NH⁶⁺ at a bond length of 0.5: a lower bound from the local energy of a Jastrow function, built term by term from a shortlist

Two electrons move around these fixed nuclei, with positions (x, y, z) in bohr:
  1: charge 7 at (0, 0, −0.001)
  2: charge 1 at (0, 0, 0.499)
E is the ground-state energy. In atomic units, without the constant repulsion between the nuclei, H = −∇²/2 + V, where ∇ acts on the coordinates of both electrons, u is the distance between them, and V is 1/u plus the sum over electrons and nuclei of −(charge)/(distance). Write Δ for ∇².
A variational calculation with many Gaussians gives −48.794, a little above E (computed). The task is to prove a lower bound without a basis set.

Terms that are alike share a coefficient, and are written as sums:
  Σ is over all the nuclei
  Σ_A is over nucleus 1
  Σ_B is over nucleus 2
  Σ_K is over the pair (1, 2), 0.50 apart
Inside a sum, a is an electron's distance from the first nucleus and b from the second. So |∇a| = 1 and Δa = 2/a, and c = ∇a·∇b is the cosine of the angle between the directions to the two nuclei. Also r² = x² + y² + z². A term for one electron stands for its sum over both.
Terms for both electrons depend on u and, inside a sum, on the electrons' distances a₁ and a₂ from the nucleus, on Hylleraas's coordinates s = a₁ + a₂ and t = a₁ − a₂, and on the scalar product h of their positions measured from it. In those terms p = a₁a₂, and c is instead h/p, the cosine of the angle between the electrons. Then
  |∇s|² = 2, |∇t|² = 2, |∇u|² = 2, |∇h|² = (s² + t²)/2, ∇s·∇t = 0, ∇s·∇u = s(1 − c)/u, ∇s·∇h = sc, ∇t·∇u = t(1 + c)/u, ∇t·∇h = −tc, ∇u·∇h = −u, Δs = 2s/p, Δt = −2t/p, Δu = 4/u, Δh = 0.
They may also use g = Σ(1/(0.02 + a²)) and v = z/√(0.05 + r²), with a subscript for the electron.

The local energy of φ = exp(−S) is
  W = Hφ/φ = V + ΔS/2 − |∇S|²/2.
For any state ψ, integration by parts gives ⟨ψ|H − W|ψ⟩ = ∫|∇ψ − ψ∇φ/φ|²/2 ≥ 0, so E ≥ inf W (Barta's inequality). Here S must be finite inside the region. It may have cusps, but no kink across a surface, which would add a delta function to W. W is concave in the coefficients of S, so optimizing them is a convex problem with one constraint for each configuration, and only a few constraints are active. Adding a multiple of f to S changes W at the rate Δf/2 − ∇S·∇f. It can raise the best bound by at most its coefficient times the sum of these rates, weighted by the active constraints' Lagrange multipliers. Limits are for ε → 0⁺. Where W diverges, the constraint is that its leading coefficient is not negative, and the rates are those of that coefficient. The rates use the printed coefficients. Multipliers and optimized values are only computed. The multipliers add up to 1, apart from those where W diverges, and negligible ones are left out. “Proved” means that W ≥ the bound was verified for all configurations by interval arithmetic on boxes, with 1/r as a coordinate far away, and with each pole bounded through its coefficient. In six dimensions that is costly, so only the last S is proved. To keep it affordable, the optimization holds the coefficient of each pole at a nucleus above 0.084, and that of 1/u above 0.15. The proved bound is rounded down, and the gaps and the final percentage come from the printed energies.

Start with S = α Σ_A(a) + β Σ_B(a), a product of orbitals on all the nuclei. W's poles at the nuclei must not be negative, so α ≥ 7 and β ≥ 1. But far away all the ∇a are parallel, so |∇S|² tends to at least 128, and the best bound is only −64. S needs each cusp only near its own nucleus.

The first new term comes from a scan of logarithms and reciprocals of sums over the nuclei, with constants sized from the charges and the variational calculation. Every candidate in turn is added, with all the coefficients roughly optimized, and one is picked by how much of the gap to the computed E it closes, with a penalty for its length. The other candidates shown are sampled afterwards, favouring those that gain, but leaving out any that beat it or nearly tie.

Round 1. About 60 candidates are tried for a term γf, including these:
  f = ln(1.5 Σ_A(exp(−6a)) + Σ_B(exp(−6a))).
  f = ln(Σ(exp(−4a))), for which, with m for the sum, ∇m = Σ((−4 exp(−4a))∇a), Δm = Σ((16 − 8/a) exp(−4a)) and Δf = Δm/m − |∇m|²/m².
  f = ln(Σ(exp(−15a))), for which, with m for the sum, ∇m = Σ((−15 exp(−15a))∇a), Δm = Σ((225 − 30/a) exp(−15a)) and Δf = Δm/m − |∇m|²/m².
  f = ln(Σ(1/(1 + a)⁴)), for which, with m for the sum, ∇m = Σ((−4/(1 + a)⁵)∇a), Δm = Σ(20/(1 + a)⁶ − 8/(a(1 + a)⁵)) and Δf = Δm/m − |∇m|²/m².
  f = ln(2 Σ_A(exp(−6a)) + Σ_B(exp(−6a))).
With all the coefficients optimized again:
  f | best γ | bound
  ln(1.5 Σ_A(exp(−6a)) + Σ_B(exp(−6a))) | −0.19 | −52.7
  ln(Σ(exp(−4a))) | −0.34 | −52.7
  ln(Σ(exp(−15a))) | −0.056 | −54.8
  ln(Σ(1/(1 + a)⁴)) | −0.51 | −52.2
  ln(2 Σ_A(exp(−6a)) + Σ_B(exp(−6a))) | −0.19 | −52.7
Keep ln(Σ(1/(1 + a)⁴)), so that S = α Σ_A(a) + β Σ_B(a) + γ ln(Σ(1/(1 + a)⁴)).
Refined further, the optimum has γ ≈ −0.514, β ≈ −0.105 and α ≈ 5.42, and before rounding gives inf W ≈ −52.2 (computed), which leaves a gap of 3.4 to the computed E.
At the optimum, the active constraints are:
  (1) electron 1 at (0.076, 0, 0.022), 0.079 from nucleus 1; electron 2 at (−0.004, 0.001, 0.722), 0.22 from nucleus 2; u ≈ 0.70: multiplier 0.59
  (2) electron 1 at (−0.15, 0, 0), 0.15 from nucleus 1; electron 2 at (0.15, 0, 0), 0.15 from nucleus 1; u ≈ 0.30: multiplier 0.41

Later terms often gain nothing until others are there, so a larger search, which is not shown, first makes a shortlist. From about 200 simple terms, sized in the same way, it adds many to S, picking each to reduce the mean square of W's shortfall below a goal near the computed E. It then drops the least useful of them until nine are left, and repeats the adding and dropping twice more.
The later rounds go back to the S of round 1, and only decide in what order to add these terms, and when to stop. Each optimizes roughly with every unused one, then fully with the three that look best, and keeps the best of those. Their pairs are tried too, and the best pair is kept instead if it does clearly better and none of the three gains much alone. Only then are the pairs shown, without near-ties. A few other terms are drawn at random for comparison. They are never kept, and are left out if they nearly tie with the best of the three, or beat it.

Round 2. The shortlist has nine candidates for a term δf, and these look best:
  f = ln(Σ(1/(0.3 + a))), for which, with m for the sum, ∇m = Σ((−1/(0.3 + a)²)∇a), Δm = Σ(2/(0.3 + a)³ − 2/(a(0.3 + a)²)) and Δf = Δm/m − |∇m|²/m².
  f = ln(0.3 + u), Δf = 4/(u(0.3 + u)) − 2/(0.3 + u)².
  f = ln(30 Σ_A(exp(−6a)) + Σ_B(exp(−6a))).
Others, for comparison:
  f = ln(Σ(exp(−8a))), for which, with m for the sum, ∇m = Σ((−8 exp(−8a))∇a), Δm = Σ((64 − 16/a) exp(−8a)) and Δf = Δm/m − |∇m|²/m².
  f = Σ_K(1/(a + b)), Δf = Σ_K(−2/(a(a + b)²) − 2/(b(a + b)²) + 4(1 + c)/(a + b)³).
With all the coefficients optimized again:
  f | rates at (1), (2) | weighted sum | best δ | bound
  ln(Σ(1/(0.3 + a))) | −1.3, 5.5 | 1.5 | 0.23 | −51.9
  ln(0.3 + u) | −4.0, −14 | −8.1 | −0.095 | −51.5
  ln(30 Σ_A(exp(−6a)) + Σ_B(exp(−6a))) | −8.5, 2.2 | −4.1 | −0.33 | −51.1
  ln(Σ(exp(−8a))) | −22, 7.0 | −10 | −0.088 | −51.5
  Σ_K(1/(a + b)) | −3.6, 19 | 5.7 | no gain (meaning under about 1% of what is left to gain)
Keep ln(30 Σ_A(exp(−6a)) + Σ_B(exp(−6a))), so that S = α Σ_A(a) + β Σ_B(a) + γ ln(Σ(1/(1 + a)⁴)) + δ ln(30 Σ_A(exp(−6a)) + Σ_B(exp(−6a))).
Refined further, the optimum has δ ≈ −0.328, γ ≈ −0.216, β ≈ −0.0395 and α ≈ 4.4, and before rounding gives inf W ≈ −51.1 (computed), which leaves a gap of 2.3.
At the optimum, the active constraints are:
  (1) electron 1 at (−0.22, 0, 0.04), 0.22 from nucleus 1; electron 2 at (0.22, 0, 0.04), 0.22 from nucleus 1; u ≈ 0.44: multiplier 0.92
  (2) electron 1 at (0.09, 0, 0.03), 0.095 from nucleus 1; electron 2 at (−0.37, 0, 0.59), 0.38 from nucleus 2; u ≈ 0.72: multiplier 0.06
  (3) electron 1 at (0.08, 0, 0.05), 0.095 from nucleus 1; electron 2 at (−0.06, 0, 0.82), 0.33 from nucleus 2; u ≈ 0.78: multiplier 0.02
  (4) electron 1 at (ε, 0, −0.001), on nucleus 1; electron 2 at (0.9, 0, 1.8), 1.6 from nucleus 2; u ≈ 2.0: εW → α − 3.34γ − 5.99δ − 7 (to three digits), multiplier 4.5

Round 3. The shortlist has eight candidates for a term ηf, and these look best:
  f = ln(0.3 + u).
  f = Σ_K(ln(0.01 + ab)), Δf = Σ_K(2a/(b(0.01 + ab)) + 2b/(a(0.01 + ab)) + 2c/(0.01 + ab) − a²/(0.01 + ab)² − b²/(0.01 + ab)² − 2abc/(0.01 + ab)²).
  f = ln(Σ(1/(0.3 + a))).
Others, for comparison:
  f = Σ_A(u³/(0.2 + s)³), Δf = Σ_A(24u/(0.2 + s)³ − 18su(1 − c)/(0.2 + s)⁴ − 6su³/(p(0.2 + s)⁴) + 24u³/(0.2 + s)⁵).
  f = Σ(u/(1 + s)), Δf = Σ(4/(u(1 + s)) − 2s(1 − c)/(u(1 + s)²) − 2su/(p(1 + s)²) + 4u/(1 + s)³).
  f = Σ_K(b/(0.2 + a)), Δf = Σ_K(2/(b(0.2 + a)) − 2b/(a(0.2 + a)²) − 2c/(0.2 + a)² + 2b/(0.2 + a)³).
With all the coefficients optimized again:
  f | rates at (1), (2), (3), (4) | weighted sum | best η | bound
  ln(0.3 + u) | −14, −7.3, −2.5, 0 | −13 | −0.059 | −50.58
  Σ_K(ln(0.01 + ab)) | −40, −21, −23, 50 | 190 | 0.00084 | −51.00
  ln(Σ(1/(0.3 + a))) | 9.3, 1.5, 2.2, −2.4 | −2.1 | −0.080 | −51.01
  Σ_A(u³/(0.2 + s)³) | −13, −5.8, 4.0, −1.0 | −17 | −0.031 | −50.82
  Σ(u/(1 + s)) | −10, −7.2, −2.1, −0.22 | −11 | −0.067 | −50.67
  Σ_K(b/(0.2 + a)) | 24, 10, 17, −13 | −35 | −0.0051 | −51.01
Keep ln(0.3 + u), so that S = α Σ_A(a) + β Σ_B(a) + γ ln(Σ(1/(1 + a)⁴)) + δ ln(30 Σ_A(exp(−6a)) + Σ_B(exp(−6a))) + η ln(0.3 + u).
Refined further, the optimum has η ≈ −0.0584, δ ≈ −0.435, γ ≈ −0.322, β ≈ −0.032 and α ≈ 3.43, and before rounding gives inf W ≈ −50.58 (computed), which leaves a gap of 1.8.
At the optimum, the active constraints are:
  (1) electron 1 at (0.074, 0, 0.017), 0.076 from nucleus 1; electron 2 at (0.481, 0, 0.113), 0.49 from nucleus 1; u ≈ 0.42: multiplier 0.42
  (2) electron 1 at (0.07, 0, 0.04), 0.081 from nucleus 1; electron 2 at (0.48, 0, 0.53), 0.48 from nucleus 2; u ≈ 0.64: multiplier 0.37
  (3) electron 1 at (−0.19, 0, −0.01), 0.19 from nucleus 1; electron 2 at (0.19, 0, −0.01), 0.19 from nucleus 1; u ≈ 0.38: multiplier 0.21

Round 4. The shortlist has seven candidates for a term ζf, and these look best:
  f = ln(Σ(1/(0.05 + a²))), for which, with m for the sum, ∇m = Σ((−2a/(0.05 + a²)²)∇a), Δm = Σ(8a²/(0.05 + a²)³ − 6/(0.05 + a²)²) and Δf = Δm/m − |∇m|²/m².
  f = Σ_A(t²/(0.2 + s)²), Δf = Σ_A(4/(0.2 + s)² − 4t²/(p(0.2 + s)²) − 4st²/(p(0.2 + s)³) + 12t²/(0.2 + s)⁴).
  f = Σ_A(t²/(0.2 + s + u)), Δf = Σ_A(4/(0.2 + s + u) − 4t²/(p(0.2 + s + u)) − 4t²(2 + c)/(u(0.2 + s + u)²) − 2st²/(p(0.2 + s + u)²) + 4st²(1 − c)/(u(0.2 + s + u)³) + 8t²/(0.2 + s + u)³).
Others, for comparison:
  f = Σ(h/(0.2 + s)³), Δf = Σ(−6hs/(p(0.2 + s)⁴) − 6sc/(0.2 + s)⁴ + 24h/(0.2 + s)⁵).
  f = Σ_K(b/(0.2 + a)).
  f = z/√(0.01 + r²), Δf = 3r²z/((0.01 + r²)²√(0.01 + r²)) − 5z/((0.01 + r²)√(0.01 + r²)).
With all the coefficients optimized again:
  f | rates at (1), (2), (3) | weighted sum | best ζ | bound
  ln(Σ(1/(0.05 + a²))) | −10, −10, 13 | −5.2 | −0.015 | −50.52
  Σ_A(t²/(0.2 + s)²) | −9.9, −9.2, 5.9 | −6.3 | −0.053 | −50.43
  Σ_A(t²/(0.2 + s + u)) | −7.4, −8.0, 2.1 | −5.6 | −0.25 | −50.03
  Σ(h/(0.2 + s)³) | −14, −7.9, 15 | −5.7 | −0.048 | −50.39
  Σ_K(b/(0.2 + a)) | −3.0, 9.7, 19 | 6.3 | 0.0068 | −50.55
  z/√(0.01 + r²) | −25, −53, 4.8 | −29 | −0.011 | −50.40
Keep Σ_A(t²/(0.2 + s + u)), so that S = α Σ_A(a) + β Σ_B(a) + γ ln(Σ(1/(1 + a)⁴)) + δ ln(30 Σ_A(exp(−6a)) + Σ_B(exp(−6a))) + η ln(0.3 + u) + ζ Σ_A(t²/(0.2 + s + u)).
Refined further, the optimum has ζ ≈ −0.252, η ≈ −0.112, δ ≈ −0.314, γ ≈ −0.252, β ≈ −0.0265 and α ≈ 4.36, and before rounding gives inf W ≈ −50.04 (computed), which leaves a gap of 1.2.
At the optimum, the active constraints are:
  (1) electron 1 at (0.13, 0, 0.03), 0.13 from nucleus 1; electron 2 at (0.39, 0, 0.13), 0.41 from nucleus 1; u ≈ 0.28: multiplier 0.55
  (2) electron 1 at (−0.2, 0, 0.02), 0.20 from nucleus 1; electron 2 at (0.2, 0, 0.02), 0.20 from nucleus 1; u ≈ 0.40: multiplier 0.41
  (3) electron 1 at (0.17, 0, 0.05), 0.18 from nucleus 1; electron 2 at (0.07, 0, 0.82), 0.33 from nucleus 2; u ≈ 0.78: multiplier 0.04
  (4) electron 1 at (ε², 0, −0.001), on nucleus 1; electron 2 at (0.9ε, 0, −0.001 − 0.4ε), on nucleus 1; u → 0: ε²W → α − 3.34γ − 5.99δ − 7 (to three digits), multiplier 3.8

Round 5. The shortlist has six candidates for a term κf, and these look best:
  f = Σ_A(1/(1 + s)), Δf = Σ_A(4/(1 + s)³ − 2s/(p(1 + s)²)).
  f = Σ_K(ln(0.01 + ab)).
  f = Σ_A(t²/(0.2 + s)²).
Others, for comparison:
  f = ln(0.1 Σ_A(exp(−6a)) + Σ_B(exp(−6a))).
  f = ln(0.5 Σ_A(exp(−4a)) + Σ_B(exp(−4a))).
  f = z/√(0.1 + r²), Δf = 3r²z/((0.1 + r²)²√(0.1 + r²)) − 5z/((0.1 + r²)√(0.1 + r²)).
  f = Σ(t²/(0.3 + s + u)²), Δf = Σ(4/(0.3 + s + u)² − 4t²/(p(0.3 + s + u)²) − 8t²(2 + c)/(u(0.3 + s + u)³) − 4st²/(p(0.3 + s + u)³) + 12st²(1 − c)/(u(0.3 + s + u)⁴) + 24t²/(0.3 + s + u)⁴).
With all the coefficients optimized again:
  f | rates at (1), (2), (3), (4) | weighted sum | best κ | bound
  Σ_A(1/(1 + s)) | 2.1, 2.5, 2.0, −1.0 | −1.5 | −0.35 | −49.68
  Σ_K(ln(0.01 + ab)) | −34, −40, −41, 50 | 150 | 0.0034 | −49.64
  Σ_A(t²/(0.2 + s)²) | 2.2, 5.5, 2.3, 0 | 3.6 | 0.084 | −49.79
  ln(0.1 Σ_A(exp(−6a)) + Σ_B(exp(−6a))) | 16, 22, 27, −4.0 | 3.7 | 0.031 | −49.94
  ln(0.5 Σ_A(exp(−4a)) + Σ_B(exp(−4a))) | 13.0, 14.7, 19.9, −3.15 | 2.0 | 0.095 | −49.92
  z/√(0.1 + r²) | −8.0, −3.5, −8.6, 0 | −6.2 | −0.038 | −49.86
  Σ(t²/(0.3 + s + u)²) | −1.1, 2.3, 1.3, 0 | 0.39 | 0.18 | −50.00
Keep Σ_K(ln(0.01 + ab)), so that S = α Σ_A(a) + β Σ_B(a) + γ ln(Σ(1/(1 + a)⁴)) + δ ln(30 Σ_A(exp(−6a)) + Σ_B(exp(−6a))) + η ln(0.3 + u) + ζ Σ_A(t²/(0.2 + s + u)) + κ Σ_K(ln(0.01 + ab)).
Refined further, the optimum has κ ≈ 0.00344, ζ ≈ −0.296, η ≈ −0.114, δ ≈ −0.436, γ ≈ −0.159, β ≈ 0.0225 and α ≈ 3.77, and before rounding gives inf W ≈ −49.64 (computed), which leaves a gap of 0.85.
At the optimum, the active constraints are:
  (1) electron 1 at (0.13, 0, 0.03), 0.13 from nucleus 1; electron 2 at (0.35, 0, 0.35), 0.38 from nucleus 2; u ≈ 0.39: multiplier 0.651
  (2) electron 1 at (−0.098, 0, −0.036), 0.10 from nucleus 1; electron 2 at (0.098, 0, −0.036), 0.10 from nucleus 1; u ≈ 0.20: multiplier 0.34
  (3) electron 1 at (0.1, 0, 0.01), 0.10 from nucleus 1; electron 2 at (0.31, 0, 0.12), 0.33 from nucleus 1; u ≈ 0.24: multiplier 0.009
  (4) electron 1 at (ε², 0, −0.001), on nucleus 1; electron 2 at (0.9ε, 0, −0.001 − 0.4ε), on nucleus 1; u → 0: ε²W → α − 3.34γ − 5.99δ + 50κ − 7 (to three digits), multiplier 0.57

Round 6. The shortlist has five candidates for a term νf, and these look best:
  f = Σ_A(t⁴/(0.2 + s)⁴), Δf = Σ_A(24t²/(0.2 + s)⁴ − 8t⁴/(p(0.2 + s)⁴) − 8st⁴/(p(0.2 + s)⁵) + 40t⁴/(0.2 + s)⁶).
  f = Σ_A(t²/(0.2 + s)²).
  f = ln(Σ(1/(0.3 + a))).
Others, for comparison:
  f = ln(0.1 Σ_A(exp(−4a)) + Σ_B(exp(−4a))).
  f = Σ_A(t⁴/(1 + s)⁴), Δf = Σ_A(24t²/(1 + s)⁴ − 8t⁴/(p(1 + s)⁴) − 8st⁴/(p(1 + s)⁵) + 40t⁴/(1 + s)⁶).
With all the coefficients optimized again:
  f | rates at (1), (2), (3), (4) | weighted sum | best ν | bound
  Σ_A(t⁴/(0.2 + s)⁴) | 3.2, 0, 3.1, 0 | 2.1 | 0.082 | −49.48
  Σ_A(t²/(0.2 + s)²) | 1.5, 12, 0.21, 0 | 5.1 | 0.14 | −49.25
  ln(Σ(1/(0.3 + a))) | 5.3, −2.8, 2.6, −2.4 | 1.2 | 0.16 | −49.54
  ln(0.1 Σ_A(exp(−4a)) + Σ_B(exp(−4a))) | −0.090, 3.7, 0.34, −1.7 | 0.23 | no gain
  Σ_A(t⁴/(1 + s)⁴) | 0.14, 0, 0.089, 0 | 0.092 | 0.49 | −49.60
Keep Σ_A(t²/(0.2 + s)²), so that S = α Σ_A(a) + β Σ_B(a) + γ ln(Σ(1/(1 + a)⁴)) + δ ln(30 Σ_A(exp(−6a)) + Σ_B(exp(−6a))) + η ln(0.3 + u) + ζ Σ_A(t²/(0.2 + s + u)) + κ Σ_K(ln(0.01 + ab)) + ν Σ_A(t²/(0.2 + s)²).
Refined further, the optimum has ν ≈ 0.138, κ ≈ 0.00509, ζ ≈ −0.607, η ≈ −0.125, δ ≈ −0.448, γ ≈ −0.141, β ≈ 0.0204 and α ≈ 3.75, and before rounding gives inf W ≈ −49.25 (computed), which leaves a gap of 0.46.
At the optimum, the active constraints are:
  (1) electron 1 at (0.09, 0, −0.05), 0.10 from nucleus 1; electron 2 at (0.2, 0, 0.11), 0.23 from nucleus 1; u ≈ 0.19: multiplier 0.587
  (2) electron 1 at (0.16, 0, 0), 0.16 from nucleus 1; electron 2 at (−0.32, 0, 0.38), 0.34 from nucleus 2; u ≈ 0.61: multiplier 0.37
  (3) electron 1 at (−0.023, 0, −0.012), 0.025 from nucleus 1; electron 2 at (0.165, 0, 0.059), 0.18 from nucleus 1; u ≈ 0.20: multiplier 0.04
  (4) electron 1 at (0.03, 0, −0.02), 0.036 from nucleus 1; electron 2 at (0.14, 0, 0.02), 0.14 from nucleus 1; u ≈ 0.12: multiplier 0.002
  (5) electron 1 at (−0.42, 0, 0.44), 0.42 from nucleus 2; electron 2 at (0.7/ε, 0, −0.7/ε), far away: multiplier 0.001
  (6) electron 1 at (ε, 0, −0.001), on nucleus 1; electron 2 at (0.11, 0, 0.04), 0.12 from nucleus 1; u ≈ 0.12: εW → α − 3.34γ − 5.99δ − 0.613ζ + 50κ − 3.19ν − 7 (to three digits), multiplier 0.22

Round 7. The shortlist has four candidates for a term τf, and these look best:
  f = Σ_A(t⁴/(0.2 + s)⁴).
  f = ln(Σ(1/(0.05 + a²))).
  f = ln(Σ(1/(0.3 + a))).
Others, for comparison:
  f = Σ_K(b/(0.2 + a)).
  f = (g₁ + g₂)/(0.3 + u).
  f = Σ(t²u/(0.3 + s)³), Δf = Σ(4t²(2 + c)/(u(0.3 + s)³) + 4u/(0.3 + s)³ − 4t²u/(p(0.3 + s)³) + 6st²(c − 1)/(u(0.3 + s)⁴) − 6st²u/(p(0.3 + s)⁴) + 24t²u/(0.3 + s)⁵).
  f = ln(Σ(1/(0.1 + a²))), for which, with m for the sum, ∇m = Σ((−2a/(0.1 + a²)²)∇a), Δm = Σ(8a²/(0.1 + a²)³ − 6/(0.1 + a²)²) and Δf = Δm/m − |∇m|²/m².
With all the coefficients optimized again:
  f | rates at (1), (2), (3), (4), (5), (6) | weighted sum | best τ | bound
  Σ_A(t⁴/(0.2 + s)⁴) | 2.1, 2.7, −11, 1.3, 0, −0.87 | 1.6 | 0.043 | −49.20
  ln(Σ(1/(0.05 + a²))) | −6.7, 9.5, −41, −44, 15, 0 | −2.1 | no gain
  ln(Σ(1/(0.3 + a))) | 2.2, 6.7, −64, −38, 5.7, −2.4 | 0.61 | 0.073 | −49.22
  Σ_K(b/(0.2 + a)) | 4.6, 15, −280, −160, 0.79, −13 | −6.1 | −0.0073 | −49.23
  (g₁ + g₂)/(0.3 + u) | 720, 1700, −7100, −15000, 0, 0 | 740 | 0.000011 | −49.24
  Σ(t²u/(0.3 + s)³) | 2.3, 0.93, −20, 1.1, 0, −0.54 | 0.78 | 0.031 | −49.23
  ln(Σ(1/(0.1 + a²))) | −4.8, 5.2, −20, −21, 12, 0 | −1.7 | −0.0052 | −49.24
Some pairs, as τf + ξg:
  f | g | best τ, ξ | bound
  Σ_A(t⁴/(0.2 + s)⁴) | ln(Σ(1/(0.3 + a))) | 0.055, 0.10 | −49.17
  Σ_A(t⁴/(0.2 + s)⁴) | ln(Σ(1/(0.05 + a²))) | 0.044, −0.0013 | −49.20
  ln(Σ(1/(0.3 + a))) | ln(Σ(1/(0.05 + a²))) | 0.15, 0.015 | −49.20
Keep Σ_A(t⁴/(0.2 + s)⁴) and ln(Σ(1/(0.3 + a))), so that S = α Σ_A(a) + β Σ_B(a) + γ ln(Σ(1/(1 + a)⁴)) + δ ln(30 Σ_A(exp(−6a)) + Σ_B(exp(−6a))) + η ln(0.3 + u) + ζ Σ_A(t²/(0.2 + s + u)) + κ Σ_K(ln(0.01 + ab)) + ν Σ_A(t²/(0.2 + s)²) + τ Σ_A(t⁴/(0.2 + s)⁴) + ξ ln(Σ(1/(0.3 + a))).
Refined further, the optimum has ξ ≈ 0.108, τ ≈ 0.0561, ν ≈ 0.104, κ ≈ 0.00935, ζ ≈ −0.545, η ≈ −0.123, δ ≈ −0.369, γ ≈ −0.183, β ≈ 0.0351 and α ≈ 4.23, and before rounding gives inf W ≈ −49.17 (computed), which leaves a gap of 0.38.
At the optimum, the active constraints with the largest multipliers are:
  (1) electron 1 at (0.22, 0, 0.07), 0.23 from nucleus 1; electron 2 at (−0.22, 0, 0.07), 0.23 from nucleus 1; u ≈ 0.44: multiplier 0.533
  (2) electron 1 at (0.037, 0, −0.034), 0.050 from nucleus 1; electron 2 at (0.141, 0, −0.007), 0.14 from nucleus 1; u ≈ 0.11: multiplier 0.22
  (3) electron 1 at (0.21, 0, 0), 0.21 from nucleus 1; electron 2 at (0.32, 0, 0.44), 0.33 from nucleus 2; u ≈ 0.45: multiplier 0.2
  (4) electron 1 at (−0.024, 0, −0.019), 0.030 from nucleus 1; electron 2 at (0.257, 0, 0.188), 0.32 from nucleus 1; u ≈ 0.35: multiplier 0.04

Round 8. The shortlist has two candidates for a term θf:
  f = ln(Σ(1/(0.05 + a²))).
  f = Σ_A(1/(1 + s)).
Others, for comparison:
  f = (v₁ − v₂)²/(0.3 + u).
  f = Σ(t²/(0.3 + s + u)²).
With all the coefficients optimized again:
  f | best θ | bound
  ln(Σ(1/(0.05 + a²))) | 0.016 | −49.124
  Σ_A(1/(1 + s)) | −0.34 | −49.119
  (v₁ − v₂)²/(0.3 + u) | 0.00065 | −49.160
  Σ(t²/(0.3 + s + u)²) | no gain
Keep Σ_A(1/(1 + s)), so that S = α Σ_A(a) + β Σ_B(a) + γ ln(Σ(1/(1 + a)⁴)) + δ ln(30 Σ_A(exp(−6a)) + Σ_B(exp(−6a))) + η ln(0.3 + u) + ζ Σ_A(t²/(0.2 + s + u)) + κ Σ_K(ln(0.01 + ab)) + ν Σ_A(t²/(0.2 + s)²) + τ Σ_A(t⁴/(0.2 + s)⁴) + ξ ln(Σ(1/(0.3 + a))) + θ Σ_A(1/(1 + s)).
Refined further, the optimum has θ ≈ −0.345, ξ ≈ 0.284, τ ≈ 0.016, ν ≈ 0.0837, κ ≈ 0.00643, ζ ≈ −0.568, η ≈ −0.125, δ ≈ −0.274, γ ≈ −0.241, β ≈ 0.0795 and α ≈ 4.73, and before rounding gives inf W ≈ −49.12 (computed), which leaves a gap of 0.33.

Round 9. The shortlist has one candidate for a term ωf:
  f = ln(Σ(1/(0.05 + a²))).
Others, for comparison:
  f = z²/(0.03 + r²)², Δf = 2/(0.03 + r²)² − 28z²/(0.03 + r²)³ + 24r²z²/(0.03 + r²)⁴.
  f = z/(0.03 + r²)², Δf = 24r²z/(0.03 + r²)⁴ − 20z/(0.03 + r²)³.
With all the coefficients optimized again:
  f | best ω | bound
  ln(Σ(1/(0.05 + a²))) | 0.027 | −49.01
  z²/(0.03 + r²)² | −0.000022 | −49.12
  z/(0.03 + r²)² | 0.000016 | −49.06
Keep ln(Σ(1/(0.05 + a²))), so that S = α Σ_A(a) + β Σ_B(a) + γ ln(Σ(1/(1 + a)⁴)) + δ ln(30 Σ_A(exp(−6a)) + Σ_B(exp(−6a))) + η ln(0.3 + u) + ζ Σ_A(t²/(0.2 + s + u)) + κ Σ_K(ln(0.01 + ab)) + ν Σ_A(t²/(0.2 + s)²) + τ Σ_A(t⁴/(0.2 + s)⁴) + ξ ln(Σ(1/(0.3 + a))) + θ Σ_A(1/(1 + s)) + ω ln(Σ(1/(0.05 + a²))).
Refined further, the optimum has ω ≈ 0.0268, θ ≈ −0.3, ξ ≈ 0.436, τ ≈ 0.0262, ν ≈ 0.0799, κ ≈ 0.00495, ζ ≈ −0.558, η ≈ −0.123, δ ≈ −0.279, γ ≈ −0.367, β ≈ 0.0818 and α ≈ 4.7, and before rounding gives inf W ≈ −49.007 (computed), which leaves a gap of 0.21.

With the coefficients rounded one at a time, optimizing the rest again, and with room left for the interval arithmetic,
  S = 4.589 Σ_A(a) + 0.082 Σ_B(a) − 0.366 ln(Σ(1/(1 + a)⁴)) − 0.3 ln(30 Σ_A(exp(−6a)) + Σ_B(exp(−6a))) − 0.123 ln(0.3 + u) − 0.53 Σ_A(t²/(0.2 + s + u)) + 0.005 Σ_K(ln(0.01 + ab)) + 0.07 Σ_A(t²/(0.2 + s)²) + 0.03 Σ_A(t⁴/(0.2 + s)⁴) + 0.44 ln(Σ(1/(0.3 + a))) − 0.3 Σ_A(1/(1 + s)) + 0.027 ln(Σ(1/(0.05 + a²)))
is proved to give E ≥ −49.08. Less room was tried first, but a trial run of the proof failed or looked too costly. Without the electrons' repulsion the energy would be −53.02 (computed), so the bound recovers about 93% of what the repulsion adds.